Three bosons on a ring with a sideways force

Three bosons (ħ = m = 1) move in the continuum on a ring of circumference 10, with −5 ≤ x ≤ 5, in the potential v(x) = −cos(πx/5). They have the softened dipolar repulsion w(r) = 1/(r² + 0.5625)^(3/2) along the chord r = (10/π)|sin(πΔx/10)|. E is the lowest level without flux. What does a flux Φ of half a quantum do?

Bounds, including those on w and one-particle levels, are rounded outwards (lower ones down, upper ones up). Gaps come from the printed numbers.

The lowest one-particle levels are:
Φ | orbital | free wavenumber | energy to first order in v | certified at least
0 | 1 | 0 | 0 + 0 | −0.699
0 | 2, 3 | ±(1/5)π | 0.197 + 0 ± 0 | −0.125, 0.378
0 | 4, 5 | ±(2/5)π | 0.790 + 0 ± 0 | 0.858, 1.047
½ | 1, 2 | ±(1/10)π | 0.049 + 0 ± 0.500 | −0.699, −0.126
Dropping w gives E ≥ −3 × 0.699 = −2.097, and w ≥ w(10/π) ≥ 0.028 for each of three pairs raises that to −2.013.

A preliminary trial state gives E ≤ −0.37. Bazley's inequality w ≥ P[P(w + c)⁻¹P]⁻¹P − c holds for any projection P and shift c > 0. If P keeps the orbital products with energy under the cutoff −0.37 + 3c, all others stay at or above −0.37, and a finite matrix gives the bound. Projected singly, the pairs in the orbitals (1,1,1), even or odd under exchange, would trade means for harmonic means:
pair | number | ⟨w⟩ | 1/⟨1/(w + 0.3)⟩ − 0.3
(1,1) even | 3 | 0.921 | 0.495
First order is about −2.097 + 3 × 0.921 ≈ 0.666. The cutoff 0.53 keeps 14 states and gives −0.545. The best trial state's main configurations in the first eight orbitals have these uncertified weights.
orbitals | energy | in that matrix's lowest state | in the best trial state
(1,1,1) | −3 × 0.699 = −2.097 | 0.5689 | 0.4397
(1,1,3) | −2 × 0.699 + 0.378 = −1.020 | 0.3071 | 0.3677
(1,2,2) | −0.699 − 2 × 0.125 = −0.949 | 0.1227 | 0.1440
(1,3,3) | −0.699 + 2 × 0.378 = 0.057 | 0.0006 | 0.0075
(2,3,4) | −0.125 + 0.378 + 0.858 = 1.111 | left out | 0.0063
(2,2,5) | −2 × 0.125 + 1.047 = 0.797 | left out | 0.0058
(3,3,3) | 3 × 0.378 = 1.134 | left out | 0.0055
all others | – | 0.0007 | 0.0235

Rayleigh–Ritz gives upper bounds, and gaps are relative to w's effect, 1.72.
c | cutoff | states | lower | upper | gap | time
0.3 | 0.53 | 14 | −0.55 | −0.26 | 17% | 20 ms
1 | 2.63 | 54 | −0.410 | −0.361 | 2.8% | 30 ms
2 | 5.63 | 140 | −0.387 | −0.374 | 0.76% | 40 ms
5 | 14.63 | 531 | −0.37853 | −0.37787 | 0.038% | 0.12 s
10 | 29.63 | 1451 | −0.378087 | −0.378049 | 0.0022% | 1.1 s
At the fixed cutoff 14.63, c = 0.25 gives −0.38182, c = 2.5 gives −0.37901, c = 5 gives −0.37853 and c = 5.5 gives only the omitted states' 14.63 − 3 × 5.5 = −1.87. Altogether −0.378087 ≤ E ≤ −0.378049.

The same method encloses the other state.
state | bound without w | main orbitals and weight | lower | upper | minus E
lowest level at Φ = ½ | −2.097 | (1,1,1), 45% | −0.370888 | −0.370849 | [0.007161, 0.007238]
The flux raises the ground state by between 0.007161 and 0.007238.

Other repulsions give:
w | ground state at Φ = 0 | at Φ = ½ | shift
0.1/(r² + 0.5625)^(3/2) | [−1.83299, −1.83289] | [−1.83286, −1.83276] | [0.00003, 0.00023]
0.25/(r² + 0.5625)^(3/2) | [−1.48564, −1.48525] | [−1.48529, −1.48490] | [−0.00004, 0.00074]
0.5/(r² + 0.5625)^(3/2) | [−1.01876, −1.01815] | [−1.01746, −1.01684] | [0.00069, 0.00192]
1.5/(r² + 0.5625)^(3/2) | [0.02897, 0.02928] | [0.04821, 0.04854] | [0.01893, 0.01957]